A moment bootstrap for the Hubbard model with correlated hopping on the honeycomb lattice at n = 1

Spin-½ electrons move on an infinite two-dimensional lattice with sites A and B in each cell. Each cell's bonds, with the far end's cell offset in brackets, are A–B, B–A(1,0), B–A(0,1). Each site has three bonds.

  H = Σ_bonds [−t T_ij + κ(X_ij + X_ji)] + Σ_sites U d_i,

with T_ij = Σ_σ (c†_iσ c_jσ + h.c.), n_i = n_i↑ + n_i↓, d_i = n_i↑ n_i↓ and X_ij = Σ_σ (c†_iσ c_jσ + h.c.) n_i,−σ. Here t = 1, κ = −0.5 and U = 3. There is n = 1 electron per site, and e is the ground-state energy per site. Which families of operators raise the lower bound on e most?

Bounds on e are rounded outwards (lower ones down, upper ones up). Gaps and percentages come from the rounded bounds.

For any operators O_a, the matrix ⟨O_a† O_b⟩ is positive semidefinite. The expectation values (moments) of a ground state averaged over the symmetries of H obey this. So the least energy of all symmetric moments that do, and that have the given density, is a lower bound, which a sum of squares certifies. Sites are named by position, so B10 is site B of cell (1,0). The equation of motion
  [c↑(A11), H] = −[c↑(B01) + c↑(B10) + c↑(B11)] − 0.5 n↓(B01) c↑(B01) − 0.5 n↓(B10) c↑(B10) + 3 n↓(A11) c↑(A11) − 0.5 n↓(B11) c↑(B11) − 0.5 [c†↓(B01) + c†↓(B10) + c†↓(B11)] c↓(A11) c↑(A11) − 0.25 n(A11) [c↑(B01) + c↑(B10) + c↑(B11)] + 0.5(S(A11)·σ [c(B01) + c(B10) + c(B11)])↑
suggests which O to try, with S_i the spin at i and σ the Pauli matrices.

Positive density matrices on single bonds, kept throughout, give e ≥ −3.8121. At that optimum the amplitudes g = ⟨c†_i↑ c_j↑⟩ around a site have Σg² = 3 × 0.4932² ≈ 0.730, above Pauli's limit ⟨n↑⟩(1 − ⟨n↑⟩) = 0.500 × 0.500 ≈ 0.250. Operators are taken from windows: those of radius 0 to 3, counted in bonds, around the sites A00 B00 A01 hold 3, 8, 17 and 28 sites. Taking as O every c_i and c†_i in the largest window gives −2.2687. That optimum has Σg² = 3 × 0.2647² ≈ 0.210. The site is empty, spin up, spin down or doubly occupied with probabilities 0.038, 0.462, 0.462 and 0.038, for which Cauchy–Schwarz allows 0.462(√0.038 + √0.038)² ≈ 0.070, so no state has these moments. Adding b_iσ = (2n_i,−σ − 1)c_iσ gives −1.8597. With windows of radius 0, 1, 2 and 3 this bound is −2.6675, −1.9544, −1.8881 and −1.8597.

Upper bounds come from trial states. Uncorrelated sites, filled at random so as to minimize just the on-site terms, have energy 0. A Hartree–Fock state with no appreciable local spins and about equal densities on all sites gives e ≤ −1.6117. Separate strips holding 11/12 of the bonds, in matrix-product states of bond dimension 50, give e ≤ −1.3715. A gap is the distance from a lower bound to −1.6117, relative to the energy 1.6117 gained over the uncorrelated sites.

Each round now tries every remaining family and keeps the best. One-site operators fill the window of radius 3, and the others that of radius 2, which has 19 bonds. Here a pair i, j is a bond; a triple i, j, k is any three connected sites; l is two bonds from i; ñ_i = n_i − 1. Adjoints and all spin components are included. The 4-site ρ is the density matrix of the sites A00 B00 A01 A10. A ground state also has ⟨[H, O]⟩ = 0, which is tried for number-conserving O of low degree whose equation needs no new moments. Trials above a size limit were skipped. Each entry is the rise of the rounded lower bound, in percent of the distance 0.2480 from −1.8597 to the upper bound, and 0 stands for anything under 0.05.
family | new moments at first | round 1 | round 2 | round 3 | round 4 | round 5
{n_i, n_i², S_i, c†_i c_j} | 184 | 0 | 0 | 0 | 0 | 0
{c_i c_i, c_i c_j} | 64 | 0 | 0 | 0 | 0 | 0
ñ_i c_j | 121 | 32.0 | 1.0 | 0.8 | 0.4 | 0.5
S_i c_j | 162 | 46.5 | kept | kept | kept | kept
c†_i c_j c_j | 121 | 3.8 | 0.2 | 0.3 | 0.6 | 0.7
S_i S_j | 41 | 0 | 0 | 0 | 0 | 0
S_i b_j | 162 | 15.2 | 2.0 | kept | kept | kept
c†_i c_j c_k | 1523 | 9.9 | not tried | not tried | not tried | not tried
ñ_i c_l | 273 | 0.9 | 0.7 | 1.0 | 0.9 | kept
4-site ρ | 195 | 21.9 | 0.9 | 1.4 | kept | kept
⟨[H, O]⟩ = 0 | 0 | no equations | no equations | no equations | 0 | 0
Most of what ñ_i c_j offered in round 1 is also supplied by S_i c_j. Most of what 4-site ρ offered in round 1 is also supplied by S_i c_j.

In the ladder each row adds to those above it. The last columns are some uncertified means at one optimum. Sums and limits use their unrounded values.
added | moments | largest matrix | seconds for this solve alone | lower bound | gap | d_i | T_ij | X_ij | S_i·S_j | Σg² | its Cauchy–Schwarz limit
bonds only | 10 | 4 | <0.1 | −3.8121 | 137% | 0.209 | 1.973 | 0.986 | −0.437 | 0.730 | 0.243
c_i | 27 | 28 | <0.1 | −2.2687 | 41% | 0.038 | 1.059 | 0.529 | −0.693 | 0.210 | 0.070
b_i | 65 | 56 | 0.1 | −1.8597 | 15% | 0.182 | 0.987 | 0.616 | −0.313 | 0.183 | 0.231
S_i c_j | 227 | 94 | 0.5 | −1.7443 | 8.2% | 0.184 | 1.014 | 0.517 | −0.156 | 0.193 | 0.233
S_i b_j | 514 | 132 | 2 | −1.7394 | 7.9% | 0.187 | 1.016 | 0.517 | −0.160 | 0.193 | 0.234
4-site ρ | 696 | 132 | 5 | −1.7359 | 7.7% | 0.188 | 1.018 | 0.516 | −0.157 | 0.194 | 0.235
ñ_i c_l | 1191 | 194 | 11 | −1.7336 | 7.6% | 0.189 | 1.018 | 0.517 | −0.155 | 0.194 | 0.235
c†_i c_j c_j | 1548 | 232 | 21 | −1.7319 | 7.5% | 0.190 | 1.018 | 0.516 | −0.152 | 0.194 | 0.235
A spin with three neighbours has Σ_j S_i·S_j ≥ −1.25. In the row 'b_i', a site holds a spin with probability 0.636, which allows −0.795, yet the sum is −0.939. The later rows respect this to 0.01.

From the bound −1.7319 after round 5, leaving out c_i costs 0.1995; S_i c_j costs 0.0460; b_i costs 0.0388; 4-site ρ costs 0.0042; S_i b_j costs 0.0033; ñ_i c_l costs 0.0025; c†_i c_j c_j costs 0.0017.

The gap 0.1202 of the best bound splits among the terms of H by the difference of their uncertified means:
term | coefficient per site | mean in the bound | in the best trial state | part of the gap
d_i | 3 | 0.1896 | 0.2500 | 0.181
T_ij | −1.5 | 1.0179 | 1.0497 | −0.048
X_ij | −1.5 | 0.5159 | 0.5248 | −0.013

Result: −1.7319 ≤ e ≤ −1.6117, a gap of 7.5%.